Bounds on the torsion barrier of H₂BCH₂⁺

H₂BCH₂⁺ has the twofold axis z pointing from B to C, and its two ends twisted by τ from the planar (yz) form. The geometries, and the symmetries whose lowest states are wanted, are (each labelled in its own group):
τ | B–H | B–C | C–H′ | ∠HBC | ∠H′CB | state | configuration
0° | 1.19 Å | 1.69 Å | 1.11 Å | 116° | 123° | ¹A₁ in C₂v | 4a₁² 1b₂² 5a₁² 2b₂²
45° | 1.21 Å | 1.53 Å | 1.11 Å | 120° | 123° | ¹A in C₂ | 4a² 1b² 5a² 2b²
90° | 1.22 Å | 1.48 Å | 1.11 Å | 120° | 123° | ¹A₁ in C₂v | 4a₁² 1b₁² 5a₁² 1b₂²

At each geometry Ĥ is the Coulomb Hamiltonian of 8 electrons (6 more are frozen) in 9 orbitals: the highest occupied orbitals of restricted Hartree–Fock in cc-pVDZ, and the virtual combinations that complete the STO-3G space by largest overlap, less the highest 2. Its rounded integrals define a finite-basis problem, not the continuum one. Bound the energy differences, in mEh, from k Lanczos steps on each Hartree–Fock (HF) determinant. Bounds are rounded outwards. Widths are taken from the printed bounds; other table entries, intermediate steps and diagnostics use unrounded values.

As exceptions, Ritz differences, bounds on differences and percentages based on them come from bounds that are already rounded. The percentage after “at least” is rounded down.

Count each spectrum from its own HF energy (−64.515 Eh at 90°), so that the first Lanczos element is a₁ = 0. Later diagonal elements are a_k, and off-diagonal ones b_k. β is the second level rounded down, proved by an untimed Cholesky factorization of the whole matrix with its lowest state lifted. Percentages are the largest uncertified weights of excitations.
τ | HF energy | states | second level | β | largest part of b₁² | b₁ | a₂ | b₂
0° | 26.91457 | 1408 | 60% 5a₁² → 1b₁² | 298 | 19% 1b₂² → 3b₂² | 223.86 | 1642.46 | 394.41
45° | 15.16457 | 2676 | 83% 2b → 3b | 155 | 16% 1b² → 5b² | 225.01 | 1654.39 | 466.17
90° | 0 | 1408 | 85% 1b₂ → 2b₂ | 243 | 20% 1b₁² → 3b₁² | 243.71 | 1625.32 | 462.19

The lowest Ritz value U is an upper bound, and Temple's U − σ²/(β − U) a lower one. Lehmann's, the best from the same moments, is the lowest level after adding the diagonal element that makes β an eigenvalue. Take k = 2. At 90°, U = 1625.32/2 − √(1625.32²/4 + 243.71²) ≈ −35.76, with the residual σ = 462.19×35.76/√(243.71² + 35.76²) = 67.10, so Temple gives −35.76 − 67.10²/278.76 ≈ −52.0. Lehmann's extra element is 243 + 462.19²/(1625.32 − 243 + 243.71²/243) = 374.3, which gives −50.7. At 0°, U = 1642.46/2 − √(1642.46²/4 + 223.86²) ≈ −29.96, with the residual σ = 394.41×29.96/√(223.86² + 29.96²) = 52.32, so Temple gives −29.96 − 52.32²/327.96 ≈ −38.4. Lehmann's extra element is 298 + 394.41²/(1642.46 − 298 + 223.86²/298) = 400.8, which gives −37.9.

To enclose the difference between 0° and 90° (uncertified, 34.53), start from that of the HF energies, add a bound on the first one's correlation energy, and subtract the opposite bound on the second's. The correlation energies shown use Lehmann's bound:
k | ms | correlation, 90° | correlation, 0° | Ritz difference (no bound) | Temple | Lehmann | width/difference
1 | 3 | [−244.5, 0] | [−168.2, 0] | 26.9 | [−141.3, 271.5] | [−141.3, 271.5] | 12
2 | 6 | [−50.7, −35.7] | [−37.9, −29.9] | 32.7 | [24.2, 49.1] | [24.7, 47.8] | 0.67
3 | 9 | [−41.9, −38.0] | [−33.2, −31.3] | 33.61 | [30.9, 39.3] | [31.7, 37.6] | 0.17
4 | 13 | [−40.3, −38.9] | [−32.31, −31.81] | 34.00 | [33.21, 36.31] | [33.50, 35.41] | 0.055
6 | 19 | [−39.72, −39.45] | [−32.076, −31.996] | 34.37 | [34.182, 35.299] | [34.288, 34.639] | 0.010
8 | 25 | [−39.666, −39.614] | [−32.049, −32.031] | 34.50 | [34.441, 34.736] | [34.479, 34.550] | 0.0021

Against the uncertified −39.66 and −32.044, the printed upper bounds at k = 4 are off by 0.76 and 0.234, which cancel to 0.526 in their difference. In the enclosure they add, along with Lehmann's 0.64 and 0.266, to 1.9 before its own rounding. The first row to prove that 0° lies above 90° is k = 2. Correlation within this space raises the difference by at least 28%.

τ | largest weights (uncertified) | correlation, k = 8 | above 90° | kJ/mol | CCSD(T), kJ/mol
0° | 98% RHF | [−32.049, −32.031] | [34.479, 34.550] | [90.52, 90.72] | 99.1
45° | 97% RHF | [−33.67, −33.53] | [21.108, 21.301] | [55.41, 55.93] | 50.1
90° | 97% RHF | [−39.666, −39.614] | 0 | 0 | 0

No other symmetry of the same spin in this space falls below these bounds. So in this model any path from 90° through the 0° geometry climbs at least 90.52 kJ/mol; other paths are not bounded. The last column, uncertified, correlates the valence electrons in all of cc-pVDZ. It puts 0° 9.4% above the middle of its interval, an effect of the small space that the bounds do not cover.